Bazley against Temple for masses 1, 1 and 5 and charges −1, −1 and 10

In the 3D continuum (ħ = 1), three particles with masses 1, 1 and 5 and charges −1, −1 and 10 have
H = p₁²/2 + p₂²/2 + p₃²/10 + 1/r₁₂ − 10/r₁₃ − 10/r₂₃.
E is the bottom of the spectrum at zero total momentum, with no exchange symmetry imposed.

Final and intermediate bounds are rounded outwards (lower ones down, upper ones up). Gaps come from the printed bounds.

1. Bazley's projection. Dropping p₃²/10 leaves the masses 1 and 1 around a fixed centre. Without 1/r₁₂ the ground state is exp(−10r₁₃ − 10r₂₃), at −50 − 50 = −100, and the next level is 75/2 higher. That alone gives E ≥ −100. The bare ground state has ⟨r₁₂⟩ = 35/(16·10) = 7/32, so by Cauchy–Schwarz 1/r₁₂ is at least 1/(7/32) times its projector. That lifts this one state and leaves the next level where it is.
E ≥ −100 + min(1/(7/32), 75/2) = −668/7 ≥ −95.429. It also shows that H's second level is at least −62.5.

2. Unscreened exponents. For ψ = exp(−8.33r₁₃ − 8.33r₂₃),
Hψ/ψ = −83.26668 − 0.004/r₁₃ − 0.004/r₂₃ + 1/r₁₂ − 13.87778·cos θ, with θ the angle at 3.
1/r₁₃ has mean and standard deviation 8.33, and 1/r₂₃ has 8.33; cos θ has mean 0 and variance 1/3. These are independent.
⟨1/r₁₂⟩ = 5·8.33/8 = 5.20625
⟨1/r₁₂²⟩ = 2·8.33²/3 ≈ 46.2593, so Var(1/r₁₂) ≈ 19.154
⟨1/(r₁₂r₁₃)⟩ = ⟨1/(r₁₂r₂₃)⟩ = 3·8.33²/4 ≈ 52.0417, so each covariance is about 8.6736
⟨cos θ/r₁₂⟩ = 8.33/8 ≈ 1.0413
H's mean is −83.26668 − 0.004·8.33 − 0.004·8.33 + 5.20625, between −78.128 and −78.127, so E ≤ −78.127. Its variance, about (0.004·8.33)² + (0.004·8.33)² + 13.87778²/3 + 19.154 − 0.008·8.6736 − 0.008·8.6736 − 27.75556·1.0413, is at most 54.32.
Temple's inequality, mean − variance/(second level − mean), gives E ≥ −78.128 − 54.32/(78.127 − 62.5) ≥ −81.605.

3. Retuned exponents, aimed at Temple's bound. For ψ = exp(−8.2r₁₃ − 8.2r₂₃),
Hψ/ψ = −80.688 − 0.16/r₁₃ − 0.16/r₂₃ + 1/r₁₂ − 13.448·cos θ.
1/r₁₃ has mean and standard deviation 8.2, and 1/r₂₃ has 8.2.
⟨1/r₁₂⟩ = 5·8.2/8 = 5.125
⟨1/r₁₂²⟩ = 2·8.2²/3 ≈ 44.8267, so Var(1/r₁₂) ≈ 18.561
⟨1/(r₁₂r₁₃)⟩ = ⟨1/(r₁₂r₂₃)⟩ = 3·8.2²/4 = 50.43, so each covariance is about 8.405
⟨cos θ/r₁₂⟩ = 8.2/8 = 1.025
H's mean is −80.688 − 0.16·8.2 − 0.16·8.2 + 5.125, or −78.187, so E ≤ −78.187. Its variance, about (0.16·8.2)² + (0.16·8.2)² + 13.448²/3 + 18.561 − 0.32·8.405 − 0.32·8.405 − 26.896·1.025, is at most 49.34.
Temple's inequality gives E ≥ −78.187 − 49.34/(78.187 − 62.5) ≥ −81.333.

Result: −81.333 ≤ E ≤ −78.187. Relative to the trial state's total binding, 78.187, the gaps are 27.9% (no repulsion), 22.1% (Bazley), 4.4% (Temple, unscreened exponents) and 4.0% (Temple, retuned exponents). A large basis gives −78.515 (uncertified), 2.818 above the lower bound and 0.328 below the upper. By Eckart's inequality, the ground state's weight in exp(−8.2r₁₃ − 8.2r₂₃) is at least (78.187 − 62.5)/(81.333 − 62.5) ≥ 0.83.

Second case. Three particles with masses 1, 1 and 10 and charges −1, −1 and 10 have
H = p₁²/2 + p₂²/2 + p₃²/20 + 1/r₁₂ − 10/r₁₃ − 10/r₂₃.

1. Bazley's projection. Dropping p₃²/20 leaves the masses 1 and 1 around a fixed centre. Without 1/r₁₂ the ground state is exp(−10r₁₃ − 10r₂₃), at −50 − 50 = −100, and the next level is 75/2 higher. That alone gives E ≥ −100. The bare ground state has ⟨r₁₂⟩ = 35/(16·10) = 7/32, so by Cauchy–Schwarz 1/r₁₂ is at least 1/(7/32) times its projector.
E ≥ −100 + min(1/(7/32), 75/2) = −668/7 ≥ −95.429. It also shows that H's second level is at least −62.5.

2. Unscreened exponents. For ψ = exp(−9.09r₁₃ − 9.09r₂₃),
Hψ/ψ = −90.89091 − 0.001/r₁₃ − 0.001/r₂₃ + 1/r₁₂ − 8.26281·cos θ, with θ the angle at 3.
1/r₁₃ has mean and standard deviation 9.09, and 1/r₂₃ has 9.09; cos θ has mean 0 and variance 1/3. These are independent.
⟨1/r₁₂⟩ = 5·9.09/8 = 5.68125
⟨1/r₁₂²⟩ = 2·9.09²/3 = 55.0854, so Var(1/r₁₂) ≈ 22.809
⟨1/(r₁₂r₁₃)⟩ = ⟨1/(r₁₂r₂₃)⟩ = 3·9.09²/4 ≈ 61.9711, so each covariance is about 10.329
⟨cos θ/r₁₂⟩ = 9.09/8 ≈ 1.1363
H's mean is −90.89091 − 0.001·9.09 − 0.001·9.09 + 5.68125, between −85.228 and −85.227, so E ≤ −85.227. Its variance, about (0.001·9.09)² + (0.001·9.09)² + 8.26281²/3 + 22.809 − 0.002·10.329 − 0.002·10.329 − 16.52562·1.1363, is at most 26.75.
Temple's inequality, mean − variance/(second level − mean), gives E ≥ −85.228 − 26.75/(85.227 − 62.5) ≥ −86.406.

3. Screened exponents. For ψ = exp(−8.8r₁₃ − 8.8r₂₃),
Hψ/ψ = −85.184 − 0.32/r₁₃ − 0.32/r₂₃ + 1/r₁₂ − 7.744·cos θ.
1/r₁₃ has mean and standard deviation 8.8, and 1/r₂₃ has 8.8.
⟨1/r₁₂⟩ = 5·8.8/8 = 5.5
⟨1/r₁₂²⟩ = 2·8.8²/3 ≈ 51.6267, so Var(1/r₁₂) ≈ 21.377
⟨1/(r₁₂r₁₃)⟩ = ⟨1/(r₁₂r₂₃)⟩ = 3·8.8²/4 = 58.08, so each covariance is about 9.68
⟨cos θ/r₁₂⟩ = 8.8/8 = 1.1
H's mean is −85.184 − 0.32·8.8 − 0.32·8.8 + 5.5, or −85.316, so E ≤ −85.316. Its variance, about (0.32·8.8)² + (0.32·8.8)² + 7.744²/3 + 21.377 − 0.64·9.68 − 0.64·9.68 − 15.488·1.1, is at most 27.80.
Temple's inequality gives E ≥ −85.316 − 27.80/(85.316 − 62.5) ≥ −86.535.

4. Retuned exponents, aimed at Temple's bound. For ψ = exp(−9r₁₃ − 9r₂₃),
Hψ/ψ = −89.1 − 0.1/r₁₃ − 0.1/r₂₃ + 1/r₁₂ − 8.1·cos θ.
1/r₁₃ has mean and standard deviation 9, and 1/r₂₃ has 9.
⟨1/r₁₂⟩ = 5·9/8 = 5.625
⟨1/r₁₂²⟩ = 2·9²/3 = 54, so Var(1/r₁₂) ≈ 22.359
⟨1/(r₁₂r₁₃)⟩ = ⟨1/(r₁₂r₂₃)⟩ = 3·9²/4 = 60.75, so each covariance is about 10.125
⟨cos θ/r₁₂⟩ = 9/8 = 1.125
H's mean is −89.1 − 0.1·9 − 0.1·9 + 5.625, or −85.275, so E ≤ −85.275. Its variance, about (0.1·9)² + (0.1·9)² + 8.1²/3 + 22.359 − 0.2·10.125 − 0.2·10.125 − 16.2·1.125, is at most 23.58.
Temple's inequality gives E ≥ −85.275 − 23.58/(85.275 − 62.5) ≥ −86.311.

Result: −86.311 ≤ E ≤ −85.316. Relative to the trial state's total binding, 85.316, the gaps are 17.2% (no repulsion), 11.9% (Bazley), 1.3% (Temple, unscreened exponents), 1.4% (Temple, screened exponents) and 1.2% (Temple, retuned exponents). A large basis gives −85.407 (uncertified). By Eckart's inequality, the ground state's weight in exp(−8.8r₁₃ − 8.8r₂₃) is at least (85.316 − 62.5)/(86.311 − 62.5) ≥ 0.958.

Third case. With rounded mass ratios and Coulomb forces alone, (p̄, p̄, ²⁰Ne) has masses 1, 1 and 20 and charges −1, −1 and 10. In the 3D continuum (ħ = 1),
H = p₁²/2 + p₂²/2 + p₃²/40 + 1/r₁₂ − 10/r₁₃ − 10/r₂₃.

1. Bazley's projection. Dropping p₃²/40 leaves the masses 1 and 1 around a fixed centre. Without 1/r₁₂ the ground state is exp(−10r₁₃ − 10r₂₃), at −50 − 50 = −100, and the next level is 75/2 higher. That alone gives E ≥ −100. The bare ground state has ⟨r₁₂⟩ = 35/(16·10) = 7/32, so by Cauchy–Schwarz 1/r₁₂ is at least 1/(7/32) times its projector.
E ≥ −100 + min(1/(7/32), 75/2) = −668/7 ≥ −95.429. It also shows that H's second level is at least −62.5.

2. Unscreened exponents. For ψ = exp(−9.52r₁₃ − 9.52r₂₃),
Hψ/ψ = −95.16192 − 0.004/r₁₃ − 0.004/r₂₃ + 1/r₁₂ − 4.53152·cos θ, with θ the angle at 3.
1/r₁₃ has mean and standard deviation 9.52, and 1/r₂₃ has 9.52; cos θ has mean 0 and variance 1/3. These are independent.
⟨1/r₁₂⟩ = 5·9.52/8 = 5.95
⟨1/r₁₂²⟩ = 2·9.52²/3 ≈ 60.4203, so Var(1/r₁₂) ≈ 25.018
⟨1/(r₁₂r₁₃)⟩ = ⟨1/(r₁₂r₂₃)⟩ = 3·9.52²/4 = 67.9728, so each covariance is about 11.329
⟨cos θ/r₁₂⟩ = 9.52/8 = 1.19
H's mean is −95.16192 − 0.004·9.52 − 0.004·9.52 + 5.95, between −89.289 and −89.288, so E ≤ −89.288. Its variance, about (0.004·9.52)² + (0.004·9.52)² + 4.53152²/3 + 25.018 − 0.008·11.329 − 0.008·11.329 − 9.06304·1.19, is at most 20.90.
Temple's inequality, mean − variance/(second level − mean), gives E ≥ −89.289 − 20.90/(89.288 − 62.5) ≥ −90.070.

3. Screened exponents. For ψ = exp(−9.2r₁₃ − 9.2r₂₃),
Hψ/ψ = −88.872 − 0.34/r₁₃ − 0.34/r₂₃ + 1/r₁₂ − 4.232·cos θ.
1/r₁₃ has mean and standard deviation 9.2, and 1/r₂₃ has 9.2.
⟨1/r₁₂⟩ = 5·9.2/8 = 5.75
⟨1/r₁₂²⟩ = 2·9.2²/3 ≈ 56.4267, so Var(1/r₁₂) ≈ 23.364
⟨1/(r₁₂r₁₃)⟩ = ⟨1/(r₁₂r₂₃)⟩ = 3·9.2²/4 = 63.48, so each covariance is about 10.58
⟨cos θ/r₁₂⟩ = 9.2/8 = 1.15
H's mean is −88.872 − 0.34·9.2 − 0.34·9.2 + 5.75, or −89.378, so E ≤ −89.378. Its variance, about (0.34·9.2)² + (0.34·9.2)² + 4.232²/3 + 23.364 − 0.68·10.58 − 0.68·10.58 − 8.464·1.15, is at most 24.79.
Temple's inequality gives E ≥ −89.378 − 24.79/(89.378 − 62.5) ≥ −90.301.

4. Retuned exponents, aimed at Temple's bound. For ψ = exp(−9.4r₁₃ − 9.4r₂₃),
Hψ/ψ = −92.778 − 0.13/r₁₃ − 0.13/r₂₃ + 1/r₁₂ − 4.418·cos θ.
1/r₁₃ has mean and standard deviation 9.4, and 1/r₂₃ has 9.4.
⟨1/r₁₂⟩ = 5·9.4/8 = 5.875
⟨1/r₁₂²⟩ = 2·9.4²/3 ≈ 58.9067, so Var(1/r₁₂) ≈ 24.391
⟨1/(r₁₂r₁₃)⟩ = ⟨1/(r₁₂r₂₃)⟩ = 3·9.4²/4 = 66.27, so each covariance is about 11.045
⟨cos θ/r₁₂⟩ = 9.4/8 = 1.175
H's mean is −92.778 − 0.13·9.4 − 0.13·9.4 + 5.875, or −89.347, so E ≤ −89.347. Its variance, about (0.13·9.4)² + (0.13·9.4)² + 4.418²/3 + 24.391 − 0.26·11.045 − 0.26·11.045 − 8.836·1.175, is at most 17.76.
Temple's inequality gives E ≥ −89.347 − 17.76/(89.347 − 62.5) ≥ −90.009.

Result: −90.009 ≤ E ≤ −89.378. Relative to the trial state's total binding, 89.378, the gaps are 11.9% (no repulsion), 6.8% (Bazley), 0.77% (Temple, unscreened exponents), 1.0% (Temple, screened exponents) and 0.71% (Temple, retuned exponents). A large basis gives −89.419 (uncertified). By Eckart's inequality, the ground state's weight in exp(−9.2r₁₃ − 9.2r₂₃) is at least (89.378 − 62.5)/(90.009 − 62.5) ≥ 0.977.